Bounds on the charge gap of 1,2-dihydro-1,2-azaborine in the Hubbard model

The molecule is C₄H₆BN, with the SMILES B1C=CC=CN1. Its six heavy atoms, numbered in that order, have one π orbital each, and the six bonds are 1–2–3–4–5–6 and 1–6. The Hamiltonian is H = −t Σ hᵢⱼ + Σ εᵢnᵢ + U Σ nᵢ↑nᵢ↓, where hᵢⱼ = Σσ (c†ᵢσ cⱼσ + h.c.) hops along a bond. Here t = 1 and U = 6, so energies are in units of t. The site energy εᵢ is 4 on boron 1, −4.5 on nitrogen 6, and 0 elsewhere.

E(N) is the lowest energy of this finite lattice model with N π electrons and any spin. We bound Δ = E(7) + E(5) − 2E(6), the model's ionization energy less its electron affinity.

Bounds are rounded outwards (lower ones down, upper ones up). Differences and percentages come from the printed numbers.

The Hückel levels are −4.833, −1.595, −0.651, 0.634, 1.586 and 4.360, so six free electrons close a shell below a gap of 1.285. Atom by atom, the frontier orbitals are (0.16, 0.62, 0.25, −0.46, −0.55, 0.10) at −0.651 and (0.12, 0.55, −0.46, −0.25, 0.62, −0.14) at 0.634.

energy | N = 5 | N = 6 | N = 7 | second difference
free electrons | −13.507 | −14.158 | −13.524 | 1.285
least interaction energy | 0 | 0 | 6 | 6
best determinant found (upper bounds) | −6.518 | −4.999 | −0.875 | 2.605
Lanczos vector (upper bounds) | −7.204 | −5.552 | −1.498 | 2.402

The Lanczos vectors have spins 1/2, 0 and 1/2. To prove Δ > 0, lower bounds on E(5) and E(7) must add up to more than 2×(−5.552) = −11.104. For each N we minimize ⟨H⟩ over moments for which ⟨A†B⟩ is a positive semidefinite matrix and ⟨A†(Σnᵢ − N)⟩ = 0, and verify the dual solution in interval arithmetic. For N = 5 and 7 every multiplet has a member with total Sᶻ = ½, so that is fixed too. Rung 0 draws A and B from 1, cᵢσ, nᵢ, nᵢ↑nᵢ↓, cᵢ↑cᵢ↓ and the spins Sᵢ, and each later rung adds a family, all together with adjoints, spin-rotated images and i ↔ j.

rung | added | most moments | seconds | E(5) ≥ | E(6) ≥ | E(7) ≥ | Δ ≥ | Δ ≤
0 | – | 213 | 0.4 | −10.403 | −9.242 | −4.861 | −4.160 | 9.782
1 | nᵢ↓cᵢ↑ on the 6 atoms | 303 | 0.5 | −7.691 | −6.034 | −1.955 | 1.458 | 3.366
2 | Sᶻᵢcⱼ↑ + S⁻ᵢcⱼ↓ on the 6 bonds | 621 | 1.7 | −7.367 | −5.686 | −1.646 | 2.091 | 2.670
3 | Sᶻᵢcₖ↑ + S⁻ᵢcₖ↓ on the 6 pairs i, k two bonds apart | 1155 | 6.4 | −7.308 | −5.613 | −1.589 | 2.207 | 2.524
4 | c†ᵢσ cⱼσ′ and cᵢσ cⱼσ′ on the 6 bonds | 1491 | 13 | −7.298 | −5.608 | −1.579 | 2.227 | 2.514
5 | S⁺ᵢcⱼ↓ on the 6 bonds | 2037 | 30 | −7.270 | −5.608 | −1.557 | 2.277 | 2.514
6 | nᵢcⱼ↑ on the 6 bonds | 2727 | 72 | −7.249 | −5.598 | −1.540 | 2.315 | 2.494
7 | Sᶻᵢ(nⱼ↓ − ½)cⱼ↑ + S⁻ᵢ(nⱼ↑ − ½)cⱼ↓ on the 6 bonds | 3645 | 110 | −7.228 | −5.567 | −1.519 | 2.357 | 2.432

Rung 1 is the first to prove Δ > 0. By the last, six electrons are favoured over both 5 and 7 for every chemical potential between −5.552 + 7.228 = 1.676 and −1.519 + 5.552 = 4.033. From rung 1 on, the interaction provably widens the free gap of 1.285. Rung 3 shows that the determinants' 2.605 is too high. The last brackets on the three energies are 0.024, 0.015 and 0.021 wide, which makes that on Δ 0.075 wide, or 3.1% of the trial states' |Δ|.

Rung 6 gives these bounds when it is told less about the sector.

rung 6 with | E(5) ≥ | E(6) ≥ | E(7) ≥ | Δ ≥ | Δ ≤
no condition on Sᶻ | −7.316 | −5.598 | −1.595 | 2.193 | 2.494
only ⟨Σnᵢ⟩ = N | −7.317 | −5.599 | −1.595 | 2.192 | 2.496

These are some of the last rung's uncertified moments, with the trial states' in brackets.

moment | N = 5 | N = 6 | N = 7
⟨n₁⟩ | 0.120 (0.114) | 0.237 (0.232) | 0.738 (0.738)
⟨n₂⟩ | 0.931 (0.935) | 0.982 (0.982) | 1.205 (1.208)
⟨n₃⟩ | 0.943 (0.947) | 0.988 (0.988) | 1.066 (1.063)
⟨n₄⟩ | 0.900 (0.903) | 1.008 (1.008) | 1.035 (1.032)
⟨n₅⟩ | 0.740 (0.734) | 1.011 (1.011) | 1.049 (1.046)
⟨n₆⟩ | 1.365 (1.367) | 1.774 (1.779) | 1.907 (1.912)
Σ⟨nᵢ↑nᵢ↓⟩ | 0.536 (0.538) | 1.035 (1.038) | 1.446 (1.445)